The best order of 6 unequal ions in a linear harmonic trap

6 classical particles move on the x axis: 3 of kind A (charge q = 1, trap energy 0.5x² + 0.1x) and 3 of kind B (charge q = 1, trap energy 0.5x² − 0.5x). A pair at distance r adds qq′/r. Find the order in the ground state, and enclose its energy E₀.

Bounds, including the cost of other orders, are rounded outwards (lower ones down, upper ones up), and the closest rival's energy down and its slack up. Percentages come from the printed bounds.

In a fixed order each pair energy is convex in x′ − x, so it lies above its tangent at trial positions, a constant force qq′/r². The particles then decouple. With G the net force on one from the others and the linear term, minimizing kx²/2 − Gx, where k = q, gives E ≥ E_trial − Σ (kx − G)²/(2k) for that whole order. Take AAABBB at −1.9, −1, −0.2, 0.6, 1.4, 2.3. For each later particle, a row gives the distance, the pair energy and the force on that particle.
A₁ | 0.9, 1.1111, 1.235 | 1.7, 0.5882, 0.346 | 2.5, 0.4, 0.16 | 3.3, 0.303, 0.092 | 4.2, 0.2381, 0.057
A₂ | 0.8, 1.25, 1.563 | 1.6, 0.625, 0.391 | 2.4, 0.4167, 0.174 | 3.3, 0.303, 0.092
A₃ | 0.8, 1.25, 1.563 | 1.6, 0.625, 0.391 | 2.5, 0.4, 0.16
B₄ | 0.8, 1.25, 1.563 | 1.7, 0.5882, 0.346
B₅ | 0.9, 1.1111, 1.235
particle | G | kx | slack
A₁ | −1.99 | −1.9 | 0.0041
A₂ | −1.085 | −1 | 0.0036
A₃ | −0.305 | −0.2 | 0.0055
B₄ | 0.705 | 0.6 | 0.0055
B₅ | 1.485 | 1.4 | 0.0036
B₆ | 2.39 | 2.3 | 0.0041
The rows' pair energies sum to 2.6404 + 2.5947 + 2.275 + 1.8382 + 1.1111, and the trap adds 3.6700. The minimum for AAABBB is therefore in [14.103, 14.130].

trial for AAABBB | lower | upper | gap/E₀
equal spacing 0.9 from −2.05, matched to the equilibrium | 13.90 | 14.21 | 2.2%
equilibrium rounded to 0.1 | 14.103 | 14.130 | 0.19%
equilibrium rounded to 0.01 | 14.1200 | 14.1221 | 0.015%
equilibrium rounded to 0.001 | 14.1219267 | 14.1219315 | 3.4×10⁻⁵%

The closest rival, AABABB, taken at −1.92, −1, −0.17, 0.57, 1.4, 2.32, has the unbalanced forces 0.004, −0.04, 0.055, −0.055, 0.04, −0.004, so it can't go below its energy less its slack, 14.591 − 0.005 = 14.586. Certifying all 20 orders at their equilibria, in interval arithmetic, took 0.02 s. The table has the lowest 14 and the highest two.
rank | order | spacings | E, at least
1 | AAABBB | 0.91, 0.81, 0.83, 0.81, 0.91 | 14.1219306
2 | AABABB | 0.92, 0.84, 0.73, 0.84, 0.92 | 14.590
3 | AABBAB | 0.92, 0.84, 0.76, 0.74, 0.94 | 15.061
4 | ABAABB | 0.94, 0.74, 0.76, 0.84, 0.92 | 15.061
5 | ABABAB | 0.95, 0.74, 0.78, 0.74, 0.95 | 15.53
6 | AABBBA | 0.92, 0.85, 0.76, 0.76, 0.81 | 15.58
7 | BAAABB | 0.81, 0.76, 0.76, 0.85, 0.92 | 15.58
8 | ABBAAB | 0.96, 0.76, 0.69, 0.76, 0.96 | 15.97
9 | ABABBA | 0.95, 0.74, 0.78, 0.77, 0.81 | 16.06
10 | BAABAB | 0.81, 0.77, 0.78, 0.74, 0.95 | 16.06
11 | ABBABA | 0.96, 0.76, 0.70, 0.79, 0.81 | 16.50
12 | BABAAB | 0.81, 0.79, 0.70, 0.76, 0.96 | 16.50
13 | BAABBA | 0.81, 0.77, 0.79, 0.77, 0.81 | 16.58
14 | ABBBAA | 0.96, 0.77, 0.72, 0.70, 0.83 | 16.94
19 | BBABAA | 0.84, 0.71, 0.74, 0.71, 0.84 | 17.92
20 | BBBAAA | 0.84, 0.72, 0.67, 0.72, 0.84 | 18.35
The first equilibrium's energy is at most 14.1219307. So 14.1219306 ≤ E₀ ≤ 14.1219307, and the ground state is AAABBB. Any other order costs at least 0.46 more, about 3.3% of E₀.